Slowest relaxation of a stirred mixture of 3 species

N particles react by
2A ⇌ 2C, k = 3 forward, 3 back
A + B ⇌ A + C, k = 3 forward, 9 back
A + B ⇌ B + C, k = 3 forward, 3 back
A + B ⇌ 2C, k = 2 forward, 6 back
A + C ⇌ 2B, k = 18 forward, 2 back
A + C ⇌ B + C, k = 6 forward, 2 back
at rates k·nn′/N, or k·n(n − 1)/N for like reactants. Bound the master equation's least nonzero decay rate Δ, over all compositions, as N → ∞.

All bounds are rounded outwards (lower ones down, upper ones up). The percentage width comes from the printed bounds.

Write dp/dt = −Hp/N. Detailed balance holds at A:B:C = 1:3:1, so H is similar to a sum of positive terms hᵢⱼ, one for each pair of particles. Two particles: H = [[6,0,0,0,0,−6], [0,8,−9,0,−3,−12], [0,−3,33,−4,−2,0], [0,0,−18,4,0,0], [0,−3,−6,0,5,0], [−6,−2,0,0,0,18]] on AA,AB,AC,BB,BC,CC. So a pair term has norm at most 36.482.

Upper bounds. The fractions obey a′ = −6a² − 5ab − 24ac + 2b² + 5bc + 12c², b′ = −5ab + 51ac − 4b² − 2bc + 6c², c′ = 6a² + 10ab − 27ac + 2b² − 3bc − 18c². Near an equilibrium, linear observables are eigenfunctions up to an error of order 1/√N, so each nonzero eigenvalue x of the linearized dynamics is at least Δ. Its matrix is minus the Jacobian. For example, by composition A:B:C,
1:3:1 has [[51,−12,−15], [−36,31,−57], [−15,−19,72]]/5, x(5x² − 154x + 1149) = 0, so Δ ≤ (77 − 2√46)/5 ≤ 12.688.

Lower bounds. H² sums products of pair terms that coincide (≥ 0), share one particle (T) or are disjoint (R ≥ 0). If T + tR ≥ κH for n particles and some fixed t, averaging over the n-subsets of N particles gives T + tR(n − 3)/(N − 3) ≥ κH(N − 2)/(n − 2). For large N the left side is at most H², so Δ ≥ κ/(n − 2). For n = 3, κ is the least generalized eigenvalue away from the zero mode. On the class of connected states on which H acts:
AAA,AAB,AAC,ABB,ABC,ACC,BBB,BBC,BCC,CCC: H = [[18,0,0,0,0,−6,0,0,0,0], [0,22,−18,0,−3,−12,0,0,−6,0], [0,−6,72,−4,−2,0,0,0,0,−18], [0,0,−36,20,−9,0,0,−6,−12,0], [0,−6,−12,−6,46,−18,−12,−4,−6,−36], [−18,−4,0,0,−3,84,0,−4,−4,0], [0,0,0,0,−18,0,12,0,0,0], [0,0,0,−6,−6,−36,0,14,0,0], [0,−6,0,−4,−3,−12,0,0,28,0], [0,0,−6,0,−2,0,0,0,0,54]], T = [[216,0,0,0,18,−468,0,24,24,0], [0,374,−954,54,−93,−834,36,60,−90,432], [0,−318,3096,−208,−91,72,24,32,96,−1764], [0,162,−1872,346,−135,522,0,−126,−210,972], [324,−186,−546,−90,1226,−1386,−252,−34,−258,−2448], [−1404,−278,72,58,−231,4674,36,−232,−272,0], [0,108,216,0,−378,324,96,0,108,648], [648,180,288,−126,−51,−2088,0,220,144,216], [216,−90,288,−70,−129,−816,36,48,458,0], [0,48,−588,36,−136,0,24,8,0,1944]], κ = −2.132
That proves nothing.

Lower bounds on Δ as n grows. Knabe's version uses only the n-particle gap ε and the pair term's norm, and the other columns are κ/(n − 2):
n | largest matrix | gap ε of H ≥ | Knabe (ε − 36.482)/(n − 2) | t = 0 | t = 1 | t = 100 | seconds
3 | 10 | 9.17 | none | fails (≈ −2.1) | fails (≈ −2.1) | fails (≈ −2.1) | 0.02
4 | 15 | 18.62 | none | 1.29 | 3.12 | 12.37 | 0.03
5 | 21 | 31.42 | none | 2.71 | 5.56 | 12.55 | 0.03
7 | 36 | 64.65 | 5.6336 | 4.21 | 8.29 | 12.625 | 0.04
10 | 66 | 104.8 | 8.53 | 5.28 | 10.0 | 12.652 | 0.05
15 | 136 | 168.8 | 10.1 | 6.06 | 11.0 | 12.666 | 0.09
25 | 351 | 296.1 | 11.2 | 6.53 | 11.80 | 12.676 | 0.6

So 12.676 ≤ Δ ≤ 12.688, a width of 0.095% of the upper bound. A worst state (uncertified) at n = 25, t = 100 has mean composition 22:59:19%, against 20:60:20% for the best equilibrium above.